A correlation in the Ising antiferromagnet on a two-dimensional net with coordination 4 and 6

The infinite net has sites A, B and C in each cell (x,y). The bonds are A–A(0,1), A–B, A–C(−1,0), B–B(0,1), B–C, B–C(0,−1), B–C(0,1), C–C(0,1) and their translates, where a bare letter means cell 0. Each site has a spin + or −, and δᵢⱼ is 1 for equal spins and 0 otherwise. The Boltzmann weight has a factor (3/4)^δᵢⱼ for each bond. Up to a shift of the energy's zero, that is H = −ΣJσᵢσⱼ with βJ = −0.144. Bound ⟨δᵢⱼ⟩ on sites A and A(0,1), averaged over the lattice's symmetries, in any periodic Gibbs state.

Bounds are rounded outwards (lower ones down, upper ones up), and the gaps between them come from the printed numbers.

Averaging over lattice symmetries and reversing all spins keeps a state Gibbs. In a Gibbs state any finite set of free sites has Boltzmann probabilities given its boundary (the Dobrushin–Lanford–Ruelle equations), but the boundary's distribution is unknown. So any quantity's average lies between its least and greatest conditional mean, and terms that average to zero by symmetry may be added to it first. The tables give these conditional means, with one boundary state for each distinct row of means, and in each ⟨X⟩ is the wanted average.

Let site 0 = A be free, with the boundary 1 = A(0,1), 2 = A(0,−1), 3 = B, 4 = C(−1,0). Take X = (δ₀₁ + δ₀₂)/2.
boundary | odds +:− | X
++++ | 81:256 | 81/337
+++− | 9:16 | 9/25
++−− | 1:1 | 1/2
X is least at ++++, so ⟨X⟩ ≥ 81/337. X is greatest at ++−−, so ⟨X⟩ ≤ 1/2.

Let sites 0 = A and 1 = A(0,1) be free, with the boundary 2 = A(0,−1), 3 = B, 4 = C(−1,0), 5 = A(0,2), 6 = B(0,1), 7 = C(−1,1). Take X = δ₀₁ and Y = (δ₀₂ + δ₁₅)/2. By symmetry ⟨X⟩ = ⟨Y⟩.
boundary | odds ++:+−:−+:−− | X | Y | X + (2/7)(X − Y) | X − (3/13)(X − Y)
++++++ | 729:2304:2304:4096 | 0.5115 | 0.3215 | 0.566 | 0.4677
+++++− | 81:144:256:256 | 337/737 | 281/737 | 0.479 | 0.440
++++−− | 81:81:256:144 | 225/562 | 0.444 | 0.388 | 0.410
+++−++ | 81:144:256:256 | 337/737 | 0.424 | 0.467 | 0.450
+++−+− | 81:81:256:144 | 225/562 | 0.344 | 0.416 | 0.387
+++−−− | 1296:729:4096:1296 | 2592/7417 | 2025/7417 | 2754/7417 | 0.332
++−++− | 9:16:16:16 | 25/57 | 25/57 | 0.439 | 0.439
++−+−− | 9:9:16:9 | 18/43 | 1/2 | 0.395 | 0.437
++−−++ | 9:16:16:16 | 25/57 | 1/2 | 0.421 | 0.453
++−−+− | 9:9:16:9 | 18/43 | 18/43 | 0.419 | 0.419
+−−+−− | 16:16:16:9 | 25/57 | 32/57 | 0.404 | 0.467
+−−−++ | 9:16:9:9 | 18/43 | 25/43 | 0.372 | 0.456
X + (2/7)(X − Y) is least at +++−−−, so ⟨X⟩ ≥ 2754/7417. X − (3/13)(X − Y) is greatest at ++++++, so ⟨X⟩ ≤ 0.4677.

Using every such identity gives a linear program for the boundary states' probabilities. Each row below adds one set of free sites, which replaces any that it contains. Gaps are relative to |⟨δᵢⱼ⟩ − 1/2|, the distance from random states, which is 0.0745 at the last row's midpoint.
region added | unknowns | ⟨δᵢⱼ⟩ ≥ | ⟨δᵢⱼ⟩ ≤ | gap | time
each single site | 25 | 0.269 | 0.500 | 310% | 0.01 s
A, A(0,1) | 34 | 0.383 | 0.462 | 106% | 0.01 s
B, C | 28 | 0.383 | 0.462 | 106% | 0.01 s
A, B | 100 | 0.395 | 0.453 | 78% | 0.03 s
A, A(0,1), A(0,2) | 130 | 0.405 | 0.441 | 48% | 0.04 s
B(−1,0), C(−1,0), A | 116 | 0.406 | 0.441 | 47% | 0.03 s
B, C, B(0,1), C(0,1) | 160 | 0.409 | 0.440 | 42% | 0.05 s
B(−1,−1), C(−1,−1), B(−1,0), C(−1,0), A | 300 | 0.417 | 0.434 | 23% | 0.2 s
B(−1,0), C(−1,0), A, B(−1,1), C(−1,1), A(0,1) | 316 | 0.418 | 0.434 | 21% | 0.2 s
B(−1,−1), C(−1,−1), B(−1,0), C(−1,0), A, B(−1,1), C(−1,1) | 588 | 0.418 | 0.433 | 20% | 2 s

In row 8, the range is [0.363, 0.475] from one region and its own symmetries alone, the same with identities between single sites and [0.417, 0.435] with those between pairs. Using translations as the only lattice symmetry gives [0.413, 0.438]. With the weight (3/4)^(δᵢⱼ) changed to w^(δᵢⱼ), row 8 gives [0.087, 0.364] at w = 2/5, [0.318, 0.398] at w = 3/5, [0.451, 0.457] at w = 5/6 and [0.475, 0.477] at w = 10/11.